Contact forces on a line: energy bounds for ABC with masses 1 : 2 : 1

Particles on a continuous line, at zero total momentum, have H = Σpᵢ²/2mᵢ − Σgᵢⱼ δ(xᵢ − xⱼ), with ħ = 1, masses m_A = 1, m_B = 2 and m_C = 1, and couplings g_AC = 0, g_BC = 4 and g_AB = 1, 2 or 5. Bound the bottom E of the spectrum of ABC, and test its stability.

Bounds given as decimals are rounded outwards (lower ones down, upper ones up), and decimal values of ε down. Percentages come from the printed numbers.

Pairs. If the kinetic energy is shared out as Σaᵢⱼpᵢⱼ², with pᵢⱼ conjugate to xᵢ − xⱼ, each attractive pair contributes at least −g²/4a. With μ the reduced mass, the naive a = 1/(4μ) drops the pairs' overall motion, and Hall and Post's a = (mᵢ + mⱼ)/(2μΣm) does not. Their optimized version also mixes spectators' momenta into each pᵢⱼ (particles are numbered alphabetically). Percentages are gaps to the best upper bound, relative to its size.
For g_AB = 1, the attractive pairs AB and BC get a = (3/8, 3/8) and E ≥ −2/3 − 32/3 = −34/3 (99%), or a = (9/16, 9/16) and E ≥ −4/9 − 64/9 = −68/9 (33%). With p₁₂ = (p₁ − p₂)/2 − (99/208)p₃ and p₂₃ = (p₂ − p₃)/2 + (3/16)p₁, the shares can be a = (0.6701, 0.7495), rounded down, and E ≥ −5.710 (0.26%).
For g_AB = 2, the attractive pairs AB and BC get a = (3/8, 3/8) and E ≥ −8/3 − 32/3 = −40/3 (98%), or a = (9/16, 9/16) and E ≥ −16/9 − 64/9 = −80/9 (32%). With p₁₂ = (p₁ − p₂)/2 − (101/238)p₃ and p₂₃ = (p₂ − p₃)/2 + (4/17)p₁, the shares can be a = (0.69696, 0.74597), rounded down, and E ≥ −6.797 (0.71%).
For g_AB = 5, the attractive pairs AB and BC get a = (3/8, 3/8) and E ≥ −50/3 − 32/3 = −82/3 (97%), or a = (9/16, 9/16) and E ≥ −100/9 − 64/9 = −164/9 (31%). With p₁₂ = (p₁ − p₂)/2 − (23/78)p₃ and p₂₃ = (p₂ − p₃)/2 + (21/58)p₁, the shares can be a = (0.7362, 0.7187), rounded down, and E ≥ −14.06 (1.2%).

Orderings. Cut space into the orderings of the particles, and split each contact's g into shares y and y′ for the two orderings that meet there. In one ordering, give the particles numbers u that step up by y from left to right. Completing the squares |∂ᵢΨ + 2mᵢuᵢΨ|², with Σmu shifted to 0, absorbs those shares and leaves the energy ε = −2[Σmu² − (Σmu)²/Σm], so E ≥ min ε. One choice is y = g/2. Another is Barta's, 2mᵢuᵢ = −∂ᵢ ln ψ for ψ = exp(−Σκᵢⱼ|xᵢ − xⱼ|) with κ = μg, and then ε is ψ's local energy. Mirror images are counted together.
For g_AB = 1, κ = 2/3 (AB), 0 (AC) and 8/3 (BC).
ordering | ε for y = g/2 | 2mu from ψ | its ε
ABC | −59/8 | −2/3, −2, 8/3 | −43/9
ACB | −8 | −2/3, −8/3, 10/3 | −59/9
BAC | −1/2 | −10/3, 2/3, 8/3 | −59/9
Halving is limited by ACB, where u = (0, 0, 2) and E ≥ −2[8 − 4²/4] = −8 (40%). Barta's choice is limited by ACB, and gives E ≥ −59/9 (15%).
For g_AB = 2, κ = 4/3 (AB), 0 (AC) and 8/3 (BC).
ordering | ε for y = g/2 | 2mu from ψ | its ε
ABC | −19/2 | −4/3, −4/3, 8/3 | −44/9
ACB | −8 | −4/3, −8/3, 4 | −76/9
BAC | −2 | −4, 4/3, 8/3 | −76/9
Halving is limited by ABC, where u = (0, 1, 3) and E ≥ −2[11 − 5²/4] = −19/2 (41%). Barta's choice is limited by ACB, and gives E ≥ −76/9 (25%).
For g_AB = 5, κ = 10/3 (AB), 0 (AC) and 8/3 (BC).
ordering | ε for y = g/2 | 2mu from ψ | its ε
ABC | −163/8 | −10/3, 2/3, 8/3 | −83/9
ACB | −8 | −10/3, −8/3, 6 | −163/9
BAC | −25/2 | −6, 10/3, 8/3 | −163/9
Halving is limited by ABC, where u = (0, 5/2, 9/2) and E ≥ −2[131/4 − (19/2)²/4] = −163/8 (47%). Barta's choice is limited by ACB, and gives E ≥ −163/9 (30%).

Best shares. Maximizing min ε, with y + y′ ≥ g at each contact, is a convex problem, whose solution is rounded here. The last column compares its multipliers with the orderings' probabilities in the best one-term trial state, each rounded so that they add up to 1. For g_AB = 1:
ordering | y | ε | probability
ABC | −0.124, 1.988 | −5.705 | 0.457 / 0.476
ACB | −0.888, 2.012 | −5.706 | 0.425 / 0.416
BAC | 1.124, 0.888 | −5.706 | 0.118 / 0.108
So E ≥ −5.706, and with six decimals in y, E ≥ −5.7054 (0.18%, 0.06 s).
For g_AB = 2:
ordering | y | ε | probability
ABC | 0.471, 1.924 | −6.792 | 0.429 / 0.463
ACB | −0.547, 2.076 | −6.798 | 0.372 / 0.354
BAC | 1.529, 0.547 | −6.798 | 0.199 / 0.183
So E ≥ −6.798, and with six decimals in y, E ≥ −6.795 (0.68%, 0.01 s).
For g_AB = 5:
ordering | y | ε | probability
ABC | 2.22, 1.49 | −14.04 | 0.416 / 0.467
ACB | 0.26, 2.51 | −14.01 | 0.263 / 0.238
BAC | 2.78, −0.26 | −14.12 | 0.321 / 0.295
So E ≥ −14.12, and with six decimals in y, E ≥ −14.06 (1.2%, 0.02 s).

Upper bounds. The state exp(−Σ c × gap between neighbours) is continuous if each rate c depends only on the two groups that the gap separates, and an ordering then has weight Π1/c, as does its mirror image.
For g_AB = 1, ψ has c = 2/3 (A|BC), 10/3 (B|AC) and 8/3 (C|AB), and the weighted mean of its ε gives E ≤ −17/3. Rates (0.73, 3.2, 2.8) give −5.6884, and a sum of six such terms gives −5.6954 (1 s).
For g_AB = 2, ψ has c = 4/3 (A|BC), 4 (B|AC) and 8/3 (C|AB), and the weighted mean of its ε gives E ≤ −20/3. Rates (1.5, 3.8, 2.9) give −6.720, and a sum of six such terms gives −6.749 (1.1 s).
For g_AB = 5, ψ has c = 10/3 (A|BC), 6 (B|AC) and 8/3 (C|AB), and the weighted mean of its ε gives E ≤ −41/3. Rates (3.6, 5.7, 2.9) give −13.82, and a sum of six such terms gives −13.90 (0.6 s).

Result. The same method bounds the fragments, whose energies are the break-up thresholds. For g_AB = 1, −5.7054 ≤ E ≤ −5.6954. The thresholds obey E(BC) ≥ −16/3, E(AB) ≥ −1/3 and E(AC) ≥ 0, so ABC is stable by at least 0.36. For g_AB = 2, −6.795 ≤ E ≤ −6.749. The thresholds obey E(BC) ≥ −16/3, E(AB) ≥ −4/3 and E(AC) ≥ 0, so ABC is stable by at least 1.4. For g_AB = 5, −14.06 ≤ E ≤ −13.90. The thresholds obey E(AB) ≥ −25/3, E(BC) ≥ −16/3 and E(AC) ≥ 0, so ABC is stable by at least 5.5.